# A lower bound from local energies: one Se–F σ bond and two unpaired electrons of SeF⁺ at 1.68 Å

SeF⁺, with its nuclei 1.68 Å apart along z. We keep 4 electrons in 4 atom-centred combinations of ROHF/def2-TZVP orbitals of the triplet, and freeze the other 38. They are 1 = p(Se→F), 2 = sp(F→Se), 3 = px(Se), 4 = py(Se). Only the Coulomb integrals (pp|qq) and the larger exchange integrals (pq|pq) are kept, and the mean field of the others is included in h.

H = Σ h_pq E_pq + ½ Σ (pq|rs) (E_pq E_rs − δ_qr E_ps), where E_pq = a†_p↑ a_q↑ + a†_p↓ a_q↓. It is defined by these rounded integrals, in units of 5 millihartree, with h_pq = h_qp and (pq|rs) = (qp|rs) = (rs|pq). Any others are zero.
h11 = −393, h22 = −547, h33 = −367, h44 = −367, h12 = −69
(11|11) = 94, (11|22) = 85, (11|33) = 81, (11|44) = 81, (22|22) = 216, (22|33) = 66, (22|44) = 66, (33|33) = 91, (33|44) = 81, (44|44) = 91
(13|13) = 5, (14|14) = 5, (34|34) = 5

Proved bounds are rounded outwards, and the gaps between them come from the printed numbers. Means, estimates and other approximate numbers below are rounded one at a time, so a list of them can miss its exact total in the last digit, and one that shows as zero may just be small. The bounds and gains that are used to compare choices come from unrounded coefficients, so a proof with rounded ones can differ from them. Choices that are combined are tuned again together, so their gains do not simply add.

The aim is to bound the lowest energy E with three up and one down electron from below, using only a guess at the sizes of the ground state's amplitudes.

## A trial state

For an upper bound use a Gutzwiller state ψ. Start from the determinant with these molecular orbitals, given as unnormalized combinations of orbitals 1 to 4:
two electrons in (1, 2, 0, 0)
one up electron in each of (0, 0, 1, 0) and (0, 0, 0, 1)
Expand it in occupations of the original orbitals, and multiply each term by g_p for every doubly occupied p, with g = (0.8, 0.8, 1, 1).
Let z1 be the number of electrons in orbital 1 minus one, m1 its up electrons minus its down electrons, and so on. Summing exactly over the determinants of ψ gives, after rounding,
⟨z⟩ ≈ (−0.51, 0.51, 0.00, 0.00)
⟨z²⟩ ≈ (0.58, 0.58, 0.00, 0.00)
The off-diagonal elements of h contribute −116.949 to its energy and the rest of H −1243.661, both rounded up, so E ≤ −1360.61.

## One square for each pair of determinants

Choose any positive number u_I for each determinant I. If H connects I and J by the element t, take the vector v = u_J |I⟩ ± u_I |J⟩, with the sign of t. The nonnegative operator |t| v v†/(u_I u_J) has that same element, and has |t| u_J/u_I and |t| u_I/u_J on its diagonal. Subtracting one of these for every such pair leaves a diagonal operator, with the values
e_I = H_II − Σ_J |H_IJ| u_J/u_I, summed over J ≠ I.
So E is at least the lowest of these local energies, which is Barta's inequality. The off-diagonal elements of H are the h_pq, for an electron that moves between p and q, and the exchange integrals (pq|pq), for two opposite spins that change places or a pair that moves. Measure the local energies from −1272, the lowest H_II, and write a determinant by what each orbital holds.

Taking every u = 1 gives Gershgorin's bound.

The lowest local energies are those of these determinants, and of any with the same sum:
|02↑↑⟩: 0 − 2·69 = −138
|↑↓↑↑⟩: 43 − 2·69 = −95
|↓↑↑↑⟩: 53 − 2·69 − 2·5 = −95
So E ≥ −1272 − 138 = −1410. The mean local energy, weighted by u², is about 12.50.
That mean is the energy of u itself when the signs are ignored, so no choice of u can give a bound above it.

## Improving the guess

Raising u for a determinant raises its own local energy and lowers its neighbours'. So u should grow where the local energy is lowest. Take u to be a product of factors g^f, like a Jastrow factor, where each f is a simple function of the occupations. These are the families to try:
- each orbital's charge: z1, z2, z3, z4
- Gutzwiller factors: z1², z2², z3², z4²
- each orbital's spin: m1, m2, m3, m4
- spins across the strong hops: m1 m2
- charges across the strong hops: z1 z2
- both ends of a strong hop charged: z1² z2²
- other pairs of charges: z1 z3, z1 z4, z2 z3, z3 z4
- other coupled spins: m1 m3, m1 m4, m3 m4
A family is promising if it accounts for much of the variation in the local energy. So each round shows the share of its variance, weighted by u², that a least-squares fit gains from the family. But the bound depends only on the lowest local energies, so a family helps only if it tells those determinants from their neighbours. The last column is the lowest local energy with that family added, when all the g are tuned to make it highest (computed, not proved). We take the best by that column, for up to four rounds. After each choice we tune the g with a preference for values near 1, round them, and then adjust them in steps of 0.01 to raise the bound. That preference, as well as the rounding, can leave the bound below the value in the table.

## Round 1

| family | share of the variance | lowest local energy |
| --- | --- | --- |
| each orbital's charge | 66% | −101.5 |
| Gutzwiller factors | 19% | −118.2 |
| each orbital's spin | 22% | −138.0 |
| spins across the strong hops | 18% | −119.6 |
| charges across the strong hops | 2% | −118.2 |
| both ends of a strong hop charged | 2% | −118.2 |
| other pairs of charges | 10% | −138.0 |
| other coupled spins | 17% | −138.0 |

Take each orbital's charge. Tuning, rounding and adjusting the g gives
u = 0.86^(z1) · 1.17^(z2)

The lowest local energies are those of these determinants, and of any with the same sum, where the ratios are shown rounded:
|02↑↑⟩: 0 − 138·0.73504 ≈ −101.44
|↑↓↑↑⟩: 43 − 69·1.36047 − 69·0.73504 ≈ −101.59
|↓↑↑↑⟩: 53 − 69·1.36047 − 69·0.73504 − 10·1.00000 ≈ −101.59
So E ≥ −1272 − 101.6 = −1373.6. The mean local energy, weighted by u², is about −2.80.

## Round 2

| family | share of the variance | lowest local energy |
| --- | --- | --- |
| Gutzwiller factors | 27% | −90.9 |
| each orbital's spin | 33% | −98.3 |
| spins across the strong hops | 26% | −90.9 |
| charges across the strong hops | 4% | −90.9 |
| both ends of a strong hop charged | 4% | −90.9 |
| other pairs of charges | 14% | −101.5 |
| other coupled spins | 27% | −98.3 |

Take Gutzwiller factors. Tuning, rounding and adjusting the g gives
u = 0.73^(z1) · 1.38^(z2) · 0.9^(z1²) · 0.89^(z2²)

The lowest local energies are those of these determinants, and of any with the same sum, where the ratios are shown rounded:
|02↑↑⟩: 0 − 138·0.6604 ≈ −91.14
|↑↓↑↑⟩: 43 − 69·1.514 − 69·0.424 ≈ −90.72
|↓↑↑↑⟩: 53 − 69·1.514 − 69·0.424 − 10·1.000 ≈ −90.72
So E ≥ −1272 − 91.14 = −1363.14. The mean local energy, weighted by u², is about −9.09.

## Round 3

| family | share of the variance | lowest local energy |
| --- | --- | --- |
| each orbital's spin | 26% | −88.8 |
| spins across the strong hops | 17% | −90.9 |
| charges across the strong hops | 2% | −90.9 |
| both ends of a strong hop charged | 2% | −90.9 |
| other pairs of charges | 2% | −90.9 |
| other coupled spins | 27% | −88.8 |

Take each orbital's spin. Tuning, rounding and adjusting the g gives
u = 0.72^(z1) · 1.37^(z2) · 0.9^(z1²) · 0.9^(z2²) · 0.65^(m1) · 0.63^(m2) · 1.56^(m3) · 1.56^(m4)

The lowest local energies are those of these determinants, and of any with the same sum, where the ratios are shown rounded:
|02↑↑⟩: 0 − 69·0.6694 − 69·0.6289 ≈ −89.58
|↑↓↑↑⟩: 43 − 69·1.4938 − 69·0.4126 ≈ −88.54
|↓↑↑↑⟩: 53 − 69·1.5902 − 69·0.4392 − 10·0.1736 ≈ −88.76
So E ≥ −1272 − 89.59 = −1361.59. The mean local energy, weighted by u², is about −65.20.

## Round 4

| family | share of the variance | lowest local energy |
| --- | --- | --- |
| spins across the strong hops | 1% | −88.8 |
| charges across the strong hops | 1% | −88.8 |
| both ends of a strong hop charged | 1% | −88.8 |
| other pairs of charges | 1% | −88.8 |
| other coupled spins | 1% | −88.8 |

None of these beats the previous table's best by more than 2 millihartree, so stop.

## Where the slack is

The bound is about 0.98 below the upper bound. In ψ the squares account for 0.54 of that, and local energies above the lowest for 0.44. A perfect u would give about −1360.84 (computed, not proved), which is the lowest energy if every off-diagonal element of H is made negative. That is E itself, to these digits, so the fermions' signs cost nothing here.

## Result

So −1361.59 ≤ E ≤ −1360.61 is proved for this Hamiltonian. The window is 0.98 wide (about 4.9 millihartree). Diagonalizing in floating point gives E ≈ −1360.84, which isn't part of the proof.

# The same method for 5 electrons in 4 orbitals of the radical cation of cyclic ozone

O₃⁺, the radical cation of cyclic ozone (SMILES O1OO1, with its heavy atoms numbered from the left). Bond lengths in Å: O1–O2 1.29. We keep 5 electrons in 4 atom-centred combinations of ROHF/cc-pVDZ orbitals of the doublet, and freeze the other 18. They are 1 = sp(O1→O2), 2 = sp(O2→O1), 3 = p(O3), 4 = p(O2). Only the Coulomb integrals (pp|qq) and the larger exchange integrals (pq|pq) are kept, and the mean field of the others is included in h.

H = Σ h_pq E_pq + ½ Σ (pq|rs) (E_pq E_rs − δ_qr E_ps), where E_pq = a†_p↑ a_q↑ + a†_p↓ a_q↓. It is defined by these rounded integrals, in units of 10 millihartree, with h_pq = h_qp and (pq|rs) = (qp|rs) = (rs|pq). Any others are zero.
h11 = −295, h22 = −353, h33 = −295, h44 = −319, h12 = −49, h34 = −10
(11|11) = 98, (11|22) = 55, (11|33) = 35, (11|44) = 47, (22|22) = 101, (22|33) = 38, (22|44) = 79, (33|33) = 84, (33|44) = 37, (44|44) = 82
(24|24) = 6

The aim is to bound the lowest energy E with three up and two down electrons from below, using only a guess at the sizes of the ground state's amplitudes.

## A trial state

For an upper bound use a Gutzwiller state ψ. Start from the determinant with these molecular orbitals, given as unnormalized combinations of orbitals 1 to 4:
two electrons in each of (17, 20, 0, 0) and (0, 0, 20, 7)
one up electron in (0, 0, −7, 20)
Expand it in occupations of the original orbitals, and multiply each term by g_p for every doubly occupied p, with g = (0.8, 0.8, 1, 1).
Summing exactly over the determinants of ψ gives, after rounding,
⟨z⟩ ≈ (−0.13, 0.13, 0.89, 0.11)
⟨z²⟩ ≈ (0.40, 0.40, 0.89, 0.11)
The off-diagonal elements of h contribute −101.13 to its energy and the rest of H −1056.82, both rounded up, so E ≤ −1157.95.

## One square for each pair of determinants

The off-diagonal elements of H are the h_pq, for an electron that moves between p and q, and the exchange integrals (pq|pq), for two opposite spins that change places or a pair that moves. Measure the local energies from −1078, the lowest H_II, and write a determinant by what each orbital holds.

Taking every u = 1 gives Gershgorin's bound.

The lowest local energies are those of these determinants, and of any with the same sum:
|↓↑2↑⟩: 0 − 2·49 − 10 = −108
|↑↓2↑⟩: 6 − 2·49 − 10 − 6 = −108
|022↑⟩: 26 − 2·49 − 10 = −82
So E ≥ −1078 − 108 = −1186. The mean local energy, weighted by u², is about −25.21.

## Improving the guess

Take u to be a product of factors g^f, like a Jastrow factor, where each f is a simple function of the occupations. These are the families to try:
- each orbital's charge: z1, z2, z3, z4
- Gutzwiller factors: z1², z2², z3², z4²
- each orbital's spin: m1, m2, m3, m4
- spins across the strong hops: m1 m2
- charges across the strong hops: z1 z2
- both ends of a strong hop charged: z1² z2²
- other pairs of charges: z1 z4, z2 z3, z2 z4, z3 z4
- other coupled spins: m2 m4, m3 m4
The last column is the lowest local energy with that family added, when all the g are tuned to make it highest (computed, not proved).

## Round 1

| family | share of the variance | lowest local energy |
| --- | --- | --- |
| each orbital's charge | 46% | −101.3 |
| Gutzwiller factors | 19% | −89.2 |
| each orbital's spin | 5% | −99.3 |
| spins across the strong hops | 28% | −95.9 |
| charges across the strong hops | 23% | −95.9 |
| both ends of a strong hop charged | 4% | −95.9 |
| other pairs of charges | 36% | −108.0 |
| other coupled spins | 1% | −108.0 |

Take Gutzwiller factors. Tuning, rounding and adjusting the g gives
u = 0.93^(z1²) · 0.94^(z2²) · 1.75^(z3²) · 0.57^(z4²)

The lowest local energies are those of these determinants, and of any with the same sum, where the ratios are shown rounded:
|↑↓2↑⟩: 6 − 98·0.8742 − 6·1.0000 − 10·0.3257 ≈ −88.93
|022↑⟩: 26 − 98·1.1439 − 10·0.3257 ≈ −89.36
|↑↓↑2⟩: 27 − 98·0.8742 − 10·3.0702 ≈ −89.37
So E ≥ −1078 − 89.38 = −1167.38. The mean local energy, weighted by u², is about −29.52.

## Round 2

| family | share of the variance | lowest local energy |
| --- | --- | --- |
| each orbital's charge | 59% | −86.0 |
| each orbital's spin | 10% | −88.3 |
| spins across the strong hops | 16% | −89.2 |
| charges across the strong hops | 55% | −89.2 |
| both ends of a strong hop charged | 2% | −89.2 |
| other pairs of charges | 32% | −82.0 |
| other coupled spins | 3% | −89.2 |

Take other pairs of charges. Tuning, rounding and adjusting the g gives
u = 0.89^(z1²) · 0.89^(z2²) · 1.68^(z3²) · 0.6^(z4²) · 1.46^(z1 z4) · 1.18^(z2 z3) · 1.45^(z2 z4)

The lowest local energies are those of these determinants, and of any with the same sum, where the ratios are shown rounded:
|↓↑2↑⟩: 0 − 49·0.935 − 49·0.671 − 10·0.357 ≈ −82.26
|↑↓2↑⟩: 6 − 49·0.935 − 49·0.671 − 6·1.000 − 10·0.357 ≈ −82.26
|20↑2⟩: 67 − 98·1.25382 − 10·2.35663 − 6·0.46913 ≈ −82.26
So E ≥ −1078 − 82.27 = −1160.27. The mean local energy, weighted by u², is about −30.16.

## Round 3

| family | share of the variance | lowest local energy |
| --- | --- | --- |
| each orbital's charge | 36% | −81.9 |
| each orbital's spin | 9% | −80.6 |
| spins across the strong hops | 16% | −82.0 |
| charges across the strong hops | 36% | −81.9 |
| both ends of a strong hop charged | 3% | −82.0 |
| other coupled spins | 3% | −82.0 |

Take each orbital's spin. Tuning, rounding and adjusting the g gives
u = 0.93^(z1²) · 0.86^(z2²) · 1.07^(z3²) · 0.87^(z4²) · 1.12^(z1 z4) · 1.18^(z2 z3) · 1.1^(z2 z4) · 1.04^(z3 z4) · 0.72^(m1) · 0.74^(m2) · 0.93^(m3) · 2.02^(m4)

The lowest local energies are those of these determinants, and of any with the same sum, where the ratios are shown rounded:
|↓↑2↑⟩: 0 − 49·0.91826 − 49·0.65948 − 10·0.37434 ≈ −81.05
|022↑⟩: 26 − 49·1.0890 − 49·1.0309 − 10·0.3116 ≈ −80.99
|2↑↑↓⟩: 47 − 6·7.4514 − 49·0.8997 − 10·2.1775 − 10·1.7359 ≈ −80.93
So E ≥ −1078 − 81.06 = −1159.06. The mean local energy, weighted by u², is about −38.44.

## Round 4

| family | share of the variance | lowest local energy |
| --- | --- | --- |
| each orbital's charge | 49% | −80.6 |
| spins across the strong hops | 7% | −80.6 |
| charges across the strong hops | 49% | −80.6 |
| both ends of a strong hop charged | 5% | −80.6 |
| other coupled spins | 7% | −80.4 |

Take other coupled spins. Tuning, rounding and adjusting the g gives
u = 0.91^(z1²) · 0.88^(z2²) · 1.13^(z3²) · 0.87^(z4²) · 1.43^(z1 z4) · 1.18^(z2 z3) · 1.42^(z2 z4) · 0.99^(z3 z4) · 0.69^(m1) · 0.69^(m2) · 0.99^(m3) · 2.11^(m4) · 1.03^(m2 m4) · 0.84^(m3 m4)

The lowest local energies are those of these determinants, and of any with the same sum, where the ratios are shown rounded:
|↓↑2↑⟩: 0 − 49·0.9174 − 49·0.6589 − 10·0.3507 ≈ −80.75
|022↑⟩: 26 − 49·1.090012 − 49·1.027441 − 10·0.303993 ≈ −80.80
|20↑2⟩: 67 − 98·1.240 − 10·2.330 − 6·0.489 ≈ −80.75
So E ≥ −1078 − 80.8 = −1158.8. The mean local energy, weighted by u², is about −39.63.

## Where the slack is

The bound is about 0.85 below the upper bound. In ψ the squares account for 0.44 of that, and local energies above the lowest for 0.40. Rounding accounts for the remaining 0.01. A perfect u would give about −1158.30 (computed, not proved), which is the lowest energy if every off-diagonal element of H is made negative. That is E itself, to these digits, so the fermions' signs cost nothing here.

## Result

So −1158.80 ≤ E ≤ −1157.95 is proved for this Hamiltonian. The window is 0.85 wide (about 8.5 millihartree). Diagonalizing in floating point gives E ≈ −1158.30, which isn't part of the proof.

# The same method for one C–H σ bond and one C–N σ bond of N-methylformamide with its N–C3 bond stretched to 2.20 Å

N-methylformamide (C₂H₅NO, SMILES CNC=O, with its heavy atoms numbered from the left), with its N–C3 bond stretched from 1.34 to 2.20 Å. Bond lengths in Å: C3–H9 1.11. We keep 4 electrons in 4 atom-centred combinations of RHF/6-31G orbitals, and freeze the other 28. They are 1 = sp(N→C3), 2 = sp(C3→N), 3 = sp(C3→H9), 4 = s(H9). Only the Coulomb integrals (pp|qq) and the larger exchange integrals (pq|pq) are kept, and the mean field of the others is included in h. Off-diagonal elements of h that are smaller than 20 millihartree are dropped.

H = Σ h_pq E_pq + ½ Σ (pq|rs) (E_pq E_rs − δ_qr E_ps), where E_pq = a†_p↑ a_q↑ + a†_p↓ a_q↓. It is defined by these rounded integrals, in units of 10 millihartree, with h_pq = h_qp and (pq|rs) = (qp|rs) = (rs|pq). Any others are zero.
h11 = −145, h22 = −167, h33 = −196, h44 = −146, h12 = −16, h13 = −3, h23 = −12, h24 = 8, h34 = −41
(11|11) = 73, (11|22) = 34, (11|33) = 27, (11|44) = 20, (22|22) = 63, (22|33) = 57, (22|44) = 34, (33|33) = 83, (33|44) = 50, (44|44) = 81
(23|23) = 6

The aim is to bound the lowest energy E with two up and two down electrons from below, using only a guess at the sizes of the ground state's amplitudes.

## A trial state

For an upper bound use a Gutzwiller state ψ. Start from the determinant with these molecular orbitals, given as unnormalized combinations of orbitals 1 to 4:
two electrons in each of (50, 23, 1, −6) and (3, 3, 50, 45)
Expand it in occupations of the original orbitals, and multiply each term by g_p for every doubly occupied p, with g = (0.4, 1, 0.95, 0.7).
Summing exactly over the determinants of ψ gives, after rounding,
⟨z⟩ ≈ (0.17, −0.20, 0.21, −0.18)
⟨z²⟩ ≈ (0.32, 0.34, 0.44, 0.42)
The off-diagonal elements of h contribute −110.90 to its energy and the rest of H −417.06, both rounded up, so E ≤ −527.96.

## One square for each pair of determinants

The off-diagonal elements of H are the h_pq, for an electron that moves between p and q, and the exchange integrals (pq|pq), for two opposite spins that change places or a pair that moves. Measure the local energies from −438, the lowest H_II, and write a determinant by what each orbital holds.

Taking every u = 1 gives Gershgorin's bound.

The lowest local energies are those of these determinants, and of any with the same sum:
|↑↓↓↑⟩: 0 − 2·41 − 2·16 − 2·8 − 2·3 = −136
|↑↓↑↓⟩: 6 − 2·41 − 2·16 − 2·12 − 6 = −138
|2020⟩: 20 − 2·41 − 2·16 − 2·12 − 6 = −124
So E ≥ −438 − 138 = −576. The mean local energy, weighted by u², is about −67.33.

## Improving the guess

Take u to be a product of factors g^f, like a Jastrow factor, where each f is a simple function of the occupations. These are the families to try:
- each orbital's charge: z1, z2, z3, z4
- Gutzwiller factors: z1², z2², z3², z4²
- spins across the strong hops: m1 m2, m3 m4
- charges across the strong hops: z1 z2, z3 z4
- both ends of a strong hop charged: z1² z2², z3² z4²
- other pairs of charges: z1 z3, z1 z4, z2 z3, z2 z4
- other coupled spins: m1 m3, m2 m3, m2 m4
The last column is the lowest local energy with that family added, when all the g are tuned to make it highest (computed, not proved).

## Round 1

| family | share of the variance | lowest local energy |
| --- | --- | --- |
| each orbital's charge | 13% | −138.0 |
| Gutzwiller factors | 27% | −131.2 |
| spins across the strong hops | 38% | −128.9 |
| charges across the strong hops | 27% | −132.4 |
| both ends of a strong hop charged | 2% | −132.1 |
| other pairs of charges | 68% | −126.7 |
| other coupled spins | 13% | −131.3 |

Take other pairs of charges. Tuning, rounding and adjusting the g gives
u = 1.12^(z1 z3) · 0.84^(z1 z4) · 1.89^(z2 z3) · 2.17^(z2 z4)

The lowest local energies are those of these determinants, and of any with the same sum, where the ratios are shown rounded:
|↑↓↓↑⟩: 0 − 114·1.000 − 16·0.461 − 6·0.893 ≈ −126.73
|↑↓↑↓⟩: 6 − 120·1.000 − 24·0.529 ≈ −126.70
|0220⟩: 74 − 114·1.5309 − 16·1.3668 − 6·0.7055 ≈ −126.62
So E ≥ −438 − 126.74 = −564.74. The mean local energy, weighted by u², is about −67.08.

## Round 2

| family | share of the variance | lowest local energy |
| --- | --- | --- |
| each orbital's charge | 18% | −126.5 |
| Gutzwiller factors | 1% | −114.0 |
| spins across the strong hops | 22% | −110.3 |
| charges across the strong hops | 1% | −114.0 |
| both ends of a strong hop charged | 0% | −117.3 |
| other coupled spins | 16% | −119.6 |

Take spins across the strong hops. Tuning, rounding and adjusting the g gives
u = 1.83^(z1 z3) · 1.86^(z1 z4) · 1.25^(z2 z3) · 1.41^(z2 z4) · 0.73^(m1 m2) · 0.94^(m3 m4)

The lowest local energies are those of these determinants, and of any with the same sum, where the ratios are shown rounded:
|↑↓↓↑⟩: 0 − 82·0.940 − 32·0.730 − 16·0.487 − 6·0.375 ≈ −110.48
|2020⟩: 20 − 82·0.9586 − 32·1.2343 − 24·0.4844 − 6·0.1502 ≈ −110.63
|20↑↓⟩: 23 − 32·1.3699 − 41·1.0432 − 41·0.8470 − 12·0.5137 − 8·0.5054 − 3·0.7520 ≈ −110.80
So E ≥ −438 − 110.8 = −548.8. The mean local energy, weighted by u², is about −88.82.

## Round 3

| family | share of the variance | lowest local energy |
| --- | --- | --- |
| each orbital's charge | 51% | −98.4 |
| Gutzwiller factors | 0% | −107.5 |
| charges across the strong hops | 0% | −107.5 |
| both ends of a strong hop charged | 0% | −106.5 |
| other coupled spins | 0% | −107.3 |

Take each orbital's charge. Tuning, rounding and adjusting the g gives
u = 1.77^(z1 z3) · 2.35^(z1 z4) · 1.06^(z2 z3) · 1.51^(z2 z4) · 0.63^(m1 m2) · 0.83^(m3 m4) · 1.3^(z1) · 0.97^(z2) · 0.99^(z3) · 0.79^(z4)

The lowest local energies are those of these determinants, and of any with the same sum, where the ratios are shown rounded:
|2020⟩: 20 − 82·0.89606 − 32·1.10385 − 24·0.38859 − 6·0.13439 ≈ −98.93
|↑↓02⟩: 57 − 82·1.5098 − 16·0.7869 − 16·0.5044 − 8·0.7298 − 12·0.4258 − 3·0.2042 ≈ −99.03
|2002⟩: 90 − 82·1.620 − 32·1.271 − 16·0.744 − 6·0.541 ≈ −98.66
So E ≥ −438 − 99.03 = −537.03. The mean local energy, weighted by u², is about −94.23.

## Round 4

| family | share of the variance | lowest local energy |
| --- | --- | --- |
| Gutzwiller factors | 2% | −98.0 |
| charges across the strong hops | 2% | −98.0 |
| both ends of a strong hop charged | 4% | −97.1 |
| other coupled spins | 2% | −97.5 |

Take both ends of a strong hop charged. Tuning, rounding and adjusting the g gives
u = 1.75^(z1 z3) · 1.96^(z1 z4) · 1.27^(z2 z3) · 1.54^(z2 z4) · 0.63^(m1 m2) · 0.71^(m3 m4) · 1.27^(z1) · 0.95^(z2) · 1.01^(z3) · 0.81^(z4) · 1.03^(z1² z2²) · 1.16^(z3² z4²)

The lowest local energies are those of these determinants, and of any with the same sum, where the ratios are shown rounded:
|↑↑↓↓⟩: 6 − 6·4.9981 − 12·1.8715 − 12·1.6558 − 8·1.7026 − 8·1.2378 − 3·1.6064 − 3·1.0160 ≈ −97.71
|↑↓02⟩: 57 − 82·1.5140 − 16·0.8012 − 16·0.5255 − 12·0.3749 − 8·0.5016 − 3·0.2204 ≈ −97.55
|2200⟩: 86 − 24·3.0455 − 6·8.2094 − 16·2.7356 − 6·2.8995 ≈ −97.52
So E ≥ −438 − 97.71 = −535.71. The mean local energy, weighted by u², is about −95.02.

## Where the slack is

The bound is about 7.75 below the upper bound. In ψ the squares account for 5.76 of that, and local energies above the lowest for 1.98. Rounding accounts for the remaining 0.01. A perfect u would make all the local energies equal, and give about −533.23 (computed, not proved), which is the lowest energy if every off-diagonal element of H is made negative. The rest of the way to E is the price of ignoring the signs, which can't all be favourable around every loop of moves.

## Result

So −535.71 ≤ E ≤ −527.96 is proved for this Hamiltonian. The window is 7.75 wide (about 78 millihartree). Diagonalizing in floating point gives E ≈ −528.24, which isn't part of the proof.